Closed-form bounds for a C₁₈H₁₂ hydrocarbon with four hexagons in the Hubbard model

The molecule is C₁₈H₁₂, with the SMILES C=Cc1ccc2ccc3cccc4ccc1c2c34. Its 18 carbons, numbered in that order, have one π orbital each, and the 21 bonds are 1–2–…–18, 3–16, 6–17, 9–18 and 13–18. The Hamiltonian is H = −t Σ hᵢⱼ + U Σ nᵢ↑nᵢ↓, where hᵢⱼ = Σσ (c†ᵢσ cⱼσ + h.c.) hops along a bond. Here t = 1 and U = 1, so energies are in units of t.

We bracket E₀, the lowest energy of this finite lattice model with 18 π electrons, from the bond graph and its spectrum. Working figures are rounded, while bounds come from interval arithmetic.

Bounds are rounded outwards (lower ones down, upper ones up), and working figures to the nearest. Gaps and percentages come from the printed bounds.

The graph is bipartite, with the nine atoms 1, 3, 5, 7, 9, 11, 13, 15 and 17 on one sublattice and nine on the other, so by Lieb's theorem the ground state has spin 0. Its adjacency matrix A has no zero eigenvalues, and the eigenvalues are ±x, where y = x² solves y⁹ − 21y⁸ + 179y⁷ − 810y⁶ + 2134y⁵ − 3373y⁴ + 3168y³ − 1674y² + 432y − 36 = 0. So x = 2.5511, 2.0824, 1.8250, 1.5317, 1.2911, 1 (twice), 0.8151 and 0.3839. Dropping the repulsion gives E₀ ≥ −2Σx ≥ −24.961.

At half filling the repulsion equals 0.5Σ(nᵢ − 1)². Give each atom all of its repulsion and half of each hop. Its d neighbours act as one orbital with hopping √d/2, so that star's lowest energy is 0.25 − √(0.0625 + d). With one of degree 1, 10 of degree 2 and seven of degree 3, E₀ ≥ −0.7808 − 10×1.1862 − 7×1.5000 = −23.1428.

Langer and Mattis's bound splits H − 4.5 by spin, into two copies of Tσ + 0.25Σsᵢ(nᵢσ − ½), where Tσ is one spin's hopping and sᵢ = 2nᵢ,−σ − 1 = ±1 is conserved. With s the diagonal matrix of those signs, each is at least −½tr√(A² + 0.0625 − 0.25(As + sA)). Changing sign on one sublattice reverses only the last term, so by concavity it can be dropped:
E₀ ≥ 4.5 − tr√(A² + 0.0625) ≈ 4.5 − 2(2.5633 + 2.0974 + 1.8420 + 1.5520 + 1.3151 + 2×1.0308 + 0.8526 + 0.4581) = −20.9842, and the certified bound is E₀ ≥ −20.985.

From above, the free determinant has double occupancy 1/4 on each atom, so E₀ ≤ 4.5 − 2Σx ≤ −20.460.

The free determinant Φ can also be mixed with Σ(nᵢ↑ − ½)(nᵢ↓ − ½)Φ. Φ's bond orders pᵢⱼ = (sign A)ᵢⱼ are 0.893 (1–2), 0.433 (2–3), 0.603 (3–4), 0.539 (3–16), 0.692 (4–5), 0.581 (5–6), 0.512 (6–7), 0.519 (6–17), 0.771 (7–8), 0.505 (8–9), 0.593 (9–10), 0.523 (9–18), 0.669 (10–11), 0.670 (11–12), 0.591 (12–13), 0.508 (13–14), 0.524 (13–18), 0.768 (14–15), 0.521 (15–16), 0.530 (16–17) and 0.536 (17–18). Before rounding, they have Σp⁴ = 3.2963 over all pairs and Σp³ = 4.8878 over bonds. By Wick's theorem the new state has norm² v = (18 + 2×3.2963)/16 = 1.5370, and lies (24.9606 + 2×4.8878)/(4v) = 5.6500 above Φ. This two-state mixture has about −20.4606 + 2.8250 − √(2.8250² + v), and gives E₀ ≤ −20.720.

With the two-state mixture, −20.985 ≤ E₀ ≤ −20.720, a gap of 1.3% of that state's binding energy from separate atoms. Redoing the closed-form constructions at other U gives:

U | E₀ ≥ | ≤ free determinant | ≤ two-state mixture | gap to the best of these
0.25 | −23.870 | −23.835 | −23.852 | 0.075%
0.5 | −22.845 | −22.710 | −22.777 | 0.30%
2 | −17.904 | −15.960 | −16.894 | 6.0%
3 | −15.489 | −11.460 | −13.306 | 16%
4 | −13.567 | −6.960 | −9.842 | 38%